Magnetization curves of an Ising model on the square lattice, with J₁, J₂, J₄ and J₅

The infinite square lattice consists of the integer points (x, y), with metric R² = x² + y². Each site has a spin σ = ±1, and H = Σ J σᵢσⱼ, counting each pair once, with couplings labelled by symmetry class.

class | R² | example | pairs per site
1 | 1 | (0,0) to (1,0) | 2
2 | 2 | (0,0) to (1,1) | 2
4 | 5 | (0,0) to (2,1) | 4
5 | 8 | (0,0) to (2,2) | 2

Bound the least energy per site E₀ at each magnetization M from 0 to 1, for (J₁, J₂, J₄, J₅) = (20, 11, −4, 4), (5, 5, 4, −1), (20, 7, 2, 2), (8, 5, 1, 1), (4, 3, 2, 1), (20, 5, 1, 2), (5, −1, 1, 1) and (12, 2, −2, 1).

With spatial averages M = ⟨σ⟩ and C = ⟨σᵢσⱼ⟩, the energy per site is E = 2J₁C₁ + 2J₂C₂ + 4J₄C₄ + 2J₅C₅. An inequality that holds in every state of a small cluster can be averaged over all the cluster's symmetry images. That makes it a linear constraint on these moments in any configuration, periodic or not. Below, a, b, c, … are the values on a cluster's sites, in order, and brackets give the classes of their pairs. Coexisting domains of two structures attain the chord between their points (M, E). Kanamori's method proves a chord to be E₀ by writing E minus the chord as a sum of nonnegative terms.

For (20, 11, −4, 4), E = 40C₁ + 22C₂ − 16C₄ + 8C₅. A search of periodic cells suggests these structures, with moments (M, C₁, C₂, C₄, C₅):
I: σ = −1 only where 2x + y ≡ 0, 1 mod 4 (4-site cell); (0, −1/2, 0, 1/2, −1); E = −36
II: σ = −1 only where 2x + y ≡ 0 mod 4 (4-site cell); (1/2, 0, 0, 1/2, 0); E = −8
III: σ = +1 everywhere; (1, 1, 1, 1, 1); E = 54

On the pair a (0,0), b (2,2) [in class 5], L₁ = ⟨(1−a)(1−b)⟩ = 1 − 2M + C₅ ≥ 0.
On the triangle a (0,0), b (2,1), c (1,2) [bc in class 2; ab, ac in 4], ⟨(b+c−a)²⟩ = 3 + 2C₂ − 4C₄ ≥ 1, as the sum is odd, so L₂ = 1 + C₂ − 2C₄ ≥ 0.
On the square a (0,0), b (1,0), c (0,1), d (1,1) [ab, ac, bd, cd in 1; ad, bc in 2], ⟨(a+b+c+d−1)²⟩ = 5 − 8M + 8C₁ + 4C₂ ≥ 1, so L₃ = 1 − 2M + 2C₁ + C₂ ≥ 0.
On a (−1,−1), b (0,0), c (1,0), d (0,1) [bc, bd in 1; ab, cd in 2; ac, ad in 4], ⟨(b+c+d−a−1)²⟩ = 5 − 4M + 4C₁ − 4C₄ ≥ 1, so L₄ = 1 − M + C₁ − C₄ ≥ 0.
Chord I–II is exact, as E − (56M − 36) = 8L₁ + 5L₂ + 17L₃ + 6L₄ ≥ 0.
On (0,0), (1,1) [in class 2], L₅ = ⟨(1−a)(1−b)⟩ = 1 − 2M + C₂ ≥ 0.
On (0,0), (1,0) [in class 1], L₆ = ⟨(1−a)(1−b)⟩ = 1 − 2M + C₁ ≥ 0.
Chord II–III is exact, as E − (124M − 70) = 8L₁ + 16L₄ + 22L₅ + 24L₆ ≥ 0.

So in a field, with energy E − hM, M = 0 for 0 < h < 56, M = 1/2 for 56 < h < 124 and M = 1 for h > 124. A linear program at fixed M also bounds E₀, starting from the range that the one-site moment leaves each term alone (Fréchet's inequalities). The table gives its bound at the M of I and II as larger clusters are admitted, and the worst gap there, relative to the 36 by which I beats a random arrangement with the same M, which has E = 0.

M | 0 | 1/2 | gap
each term alone (Fréchet) | −86 | −16 | 139%
plus L on ≤ 3 sites | −70 | −8 | 94%
plus L on ≤ 4 sites | −36 | −8 | 0

For (5, 5, 4, −1), E = 10C₁ + 10C₂ + 16C₄ − 2C₅. The candidates are:
IV: σ = −1 only where x + y ≡ 0 mod 2 (2-site √2×√2 cell); (0, −1, 1, −1, 1); E = −18
V: σ = −1 only at (0,0), with periods (2,0), (0,2) (4-site 2×2 cell); (1/2, 0, 0, 0, 1); E = −2
III: M = 1, E = 34

On (0,0), (2,1) [in class 4], L₇ = ⟨(1−a)(1−b)⟩ = 1 − 2M + C₄ ≥ 0.
On the sites of L₄, ⟨(a+b+c+d−1)²⟩ = 5 − 8M + 4C₁ + 4C₂ + 4C₄ ≥ 1, so L₈ = 1 − 2M + C₁ + C₂ + C₄ ≥ 0.
Chord IV–V is exact, as E − (32M − 18) = 6L₇ + 10L₈ + 2(1 − C₅) ≥ 0.
Chord V–III is exact, as E − (72M − 38) = 10L₅ + 10L₆ + 16L₇ + 2(1 − C₅) ≥ 0.
So M = 0 for 0 < h < 32, M = 1/2 for 32 < h < 72 and M = 1 for h > 72. At M = 0 the linear program's bound, with Fréchet's inequalities always kept, drops from −18 to −28 without L₈. No other single L matters there.

For (20, 7, 2, 2), E = 40C₁ + 14C₂ + 8C₄ + 4C₅. The candidates are:
IV: M = 0, E = −30
VI: σ = −1 only where 3x + y ≡ 0, 2 mod 6 (6-site cell); (1/3, −1/3, 1/3, −1/3, 1/3); E = −10
V: M = 1/2, E = 4
VII: σ = −1 only where 3x + y ≡ 0 mod 6 (6-site cell); (2/3, 1/3, 1/3, 1/3, 1/3); E = 22
III: M = 1, E = 66

On a (0,0), b (1,0), c (0,1), d (2,2) [ab, ac in 1; bc in 2; bd, cd in 4; ad in 5], ⟨(a+b+c+d−1)²⟩ = 5 − 8M + 4C₁ + 2C₂ + 4C₄ + 2C₅ ≥ 1, so L₉ = 2 − 4M + 2C₁ + C₂ + 2C₄ + C₅ ≥ 0.
Chord IV–VI is exact, as E − (60M − 30) = 10L₃ + 12L₆ + 4L₉ ≥ 0.
On a (1,0), b (2,0), c (0,1), d (1,1), e (0,2) [ab, ad, cd, ce in 1; ac, bd, de in 2; ae, bc in 4; be in 5], ⟨(a+b+c+d+e−2)²⟩ = 9 − 20M + 8C₁ + 6C₂ + 4C₄ + 2C₅ ≥ 1, so L₁₀ = 4 − 10M + 4C₁ + 3C₂ + 2C₄ + C₅ ≥ 0.
Chord VI–V is exact, as E − (84M − 38) = 2L₃ + 20L₆ + 4L₁₀ ≥ 0.
On a (0,0), b (1,0), c (2,0), d (0,1), e (1,1), f (2,1), g (0,2), k (1,2), add these lines, whose means follow the arrows:
  −4(b + c + d + e + f + g + k) → −28M
  bc + be + cf + de + dg + ef + ek + gk → 8C₁
  bd + bf + ce + dk + eg + fk → 6C₂
  bg + cd + ck + fg → 4C₄
  2cg → 2C₅
  bk + df − (ac + ag) → 0, in a further class 3, with R² = 4
Over 2⁸ states the least sum is −12, so L₁₁ = 6 − 14M + 4C₁ + 3C₂ + 2C₄ + C₅ ≥ 0.
Chord V–VII is exact, as E − (108M − 50) = 2L₅ + 24L₆ + 4L₁₁ ≥ 0.
Chord VII–III is exact, as E − (132M − 66) = 4L₁ + 14L₅ + 40L₆ + 8L₇ ≥ 0.
So M = 0 for 0 < h < 60, M = 1/3 for 60 < h < 84, M = 1/2 for 84 < h < 108, M = 2/3 for 108 < h < 132 and M = 1 for h > 132. At M = 0 the linear program's bound drops from −30 to −40 without L₃ and −38 without L₉. No other single L matters there.

For (8, 5, 1, 1), E = 16C₁ + 10C₂ + 4C₄ + 2C₅. The candidates are:
IV: M = 0, E = −8
VIII: σ = −1 only where 5x + y ≡ 0, 2, 4, 7 mod 10 (10-site cell); (1/5, −1/5, −1/5, −1/5, 1/5); E = −28/5
VI: M = 1/3, E = −8/3
V: M = 1/2, E = 2
VII: M = 2/3, E = 32/3
III: M = 1, E = 32

On the sites of L₁₁, add:
  −(b + c + d + f + g + k) − 2e → −8M
  2(be + de + ef + ek) + bc + cf + dg + gk → 12C₁
  2(ce + eg) + bd + bf + dk + fk → 8C₂
  bg + cd + ck + fg → 4C₄
  2cg → 2C₅
  bk + df − (ac + ag) → 0, in class 3
Over 2⁸ states the least sum is −6, so L₁₂ = 3 − 4M + 6C₁ + 4C₂ + 2C₄ + C₅ ≥ 0.
Chord IV–VIII is exact, as E − (12M − 8) = 2L₃ + 2L₁₂ ≥ 0.
On the sites of L₁₁, add:
  −2(b + c + d + e + f + g + k) → −14M
  bc + be + cf + de + dg + ef + ek + gk → 8C₁
  bd + bf + ce + dk + eg + fk → 6C₂
  bg + cd + ck + fg → 4C₄
  2cg → 2C₅
  bk + df − (ac + ag) → 0, in class 3
Over 2⁸ states the least sum is −6, so L₁₃ = 3 − 7M + 4C₁ + 3C₂ + 2C₄ + C₅ ≥ 0.
Chord VIII–VI is exact, as E − (22M − 10) = 4L₃ + 2L₁₃ ≥ 0.
Chord VI–V is exact, as E − (28M − 12) = 4L₃ + 2L₁₀ ≥ 0.
Chord V–VII is exact, as E − (52M − 24) = 4L₅ + 8L₆ + 2L₁₁ ≥ 0.
Chord VII–III is exact, as E − (64M − 32) = 2L₁ + 10L₅ + 16L₆ + 4L₇ ≥ 0.
So M = 0 for 0 < h < 12, M = 1/5 for 12 < h < 22, M = 1/3 for 22 < h < 28, M = 1/2 for 28 < h < 52, M = 2/3 for 52 < h < 64 and M = 1 for h > 64. At M = 0 the linear program's bound drops from −8 to −9 without L₃ and −10 without L₁₂. No other single L matters there.

For (4, 3, 2, 1), E = 8C₁ + 6C₂ + 8C₄ + 2C₅. The candidates are:
IV: M = 0, E = −8
IX: σ = −1 only where y ≡ 0 mod 3 (3-site cell); (1/3, 1/3, −1/3, −1/3, −1/3); E = −8/3
V: M = 1/2, E = 2
VII: M = 2/3, E = 8
III: M = 1, E = 24

Chord IV–IX is exact, as E − (16M − 8) = 4L₈ + 2L₉ ≥ 0.
Chord IX–V is exact, as E − (28M − 12) = 4L₇ + 2L₁₀ ≥ 0.
Chord V–VII is exact, as E − (36M − 16) = 4L₇ + 2L₁₁ ≥ 0.
Chord VII–III is exact, as E − (48M − 24) = 2L₁ + 6L₅ + 8L₆ + 8L₇ ≥ 0.
So M = 0 for 0 < h < 16, M = 1/3 for 16 < h < 28, M = 1/2 for 28 < h < 36, M = 2/3 for 36 < h < 48 and M = 1 for h > 48. At M = 0 the linear program's bound drops from −8 to −10 without L₈ and −10 without L₉. No other single L matters there.

For (20, 5, 1, 2), E = 40C₁ + 10C₂ + 4C₄ + 4C₅. The candidates are:
IV: M = 0, E = −30
X: σ = −1 only where 3x + 2y ≡ 0, 1 mod 6 (6-site cell); (1/3, −1/3, 1/3, 0, −1/3); E = −34/3
II: M = 1/2, E = 2
VII: M = 2/3, E = 58/3
III: M = 1, E = 58

On (0,0), (1,1), (2,2) [ab, bc in 2; ac in 5], (a−b+c)² ≥ 1 gives L₁₄ = 1 − 2C₂ + C₅ ≥ 0.
Chord IV–X is exact, as E − (56M − 30) = 12L₃ + 12L₆ + 2L₉ + 2L₁₄ ≥ 0.
Chord X–II is exact, as E − (80M − 38) = 2L₁ + 4L₃ + 24L₆ + 2L₁₀ ≥ 0.
Chord II–VII is exact, as E − (104M − 50) = 2L₁ + 4L₅ + 32L₆ + 2L₁₁ ≥ 0.
Chord VII–III is exact, as E − (116M − 58) = 4L₁ + 10L₅ + 40L₆ + 4L₇ ≥ 0.
So M = 0 for 0 < h < 56, M = 1/3 for 56 < h < 80, M = 1/2 for 80 < h < 104, M = 2/3 for 104 < h < 116 and M = 1 for h > 116. At M = 0 the linear program's bound drops from −30 to −32 without L₃ and −34 without L₁₄. No other single L matters there.

For (5, −1, 1, 1), E = 10C₁ − 2C₂ + 4C₄ + 2C₅. The candidates are:
IV: M = 0, E = −14
XI: σ = −1 only where 4x + y ≡ 0, 3 mod 8 (8-site cell); (1/2, 0, 1/2, 0, 0); E = −1
III: M = 1, E = 14

On a (0,−1), b (1,−1), c (−1,0), d (2,0), e (−1,1), f (2,1), g (0,2), k (1,2), add:
  −2(a + b + c + d + e + f + g + k) → −16M
  ab + ce + df + gk → 4C₁
  ad + ae + bc + bf + cg + dk + ek + fg → 8C₄
  af + be + ck + dg → 4C₅
Over 2⁸ states the least sum is −8, so L₁₅ = 2 − 4M + C₁ + 2C₄ + C₅ ≥ 0.
Chord IV–XI is exact, as E − (26M − 14) = 9L₆ + 2L₇ + L₁₄ + L₁₅ ≥ 0.
Chord XI–III is exact, as E − (30M − 16) = L₁ + 10L₆ + 4L₇ + L₁₄ ≥ 0.
So M = 0 for 0 < h < 26, M = 1/2 for 26 < h < 30 and M = 1 for h > 30.

For (12, 2, −2, 1), E = 24C₁ + 4C₂ − 8C₄ + 2C₅. The candidates are:
I: M = 0, E = −18
XII: σ = −1 only where 2x − y ≡ 0, 3 mod 7 (7-site cell); (3/7, −1/7, 1/7, 3/7, −1/7); E = −46/7
II: M = 1/2, E = −4
III: M = 1, E = 22

On a (0,0), b (1,0), c (2,0), d (0,1), e (1,1), f (2,1), g (0,2), k (1,2), l (2,2), add:
  −(b + d + f + k) − 2(a + c + e + g + l) → −14M
  ab + ad + bc + be + cf + de + dg + ef + ek + fl + gk + kl → 12C₁
  −(ae + ce + eg + el) → −4C₂
  −(af + ak + bg + bl + cd + ck + dl + fg) → −8C₄
  al + cg → 2C₅
  ac + ag + cl + gl − 2(bk + df) → 0, in class 3
Over 2⁹ states the least sum is −12, so L₁₆ = 6 − 7M + 6C₁ − 2C₂ − 4C₄ + C₅ ≥ 0.
Chord I–XII is exact, as E − ((80/3)M − 18) = (2/3)L₁ + (20/3)L₃ + (8/3)L₄ + (4/3)L₁₆ ≥ 0.
Chord XII–II is exact, as E − (36M − 22) = 2L₁ + 4L₃ + 8L₄ + 8L₆ ≥ 0.
Chord II–III is exact, as E − (52M − 30) = 2L₁ + 4L₂ + 24L₆ ≥ 0.
So M = 0 for 0 < h < 80/3, M = 3/7 for 80/3 < h < 36, M = 1/2 for 36 < h < 52 and M = 1 for h > 52. At M = 0 the linear program's bound drops from −18 to −20 without L₃. No other single L matters there.

The searches whose results were kept took 0.6 s.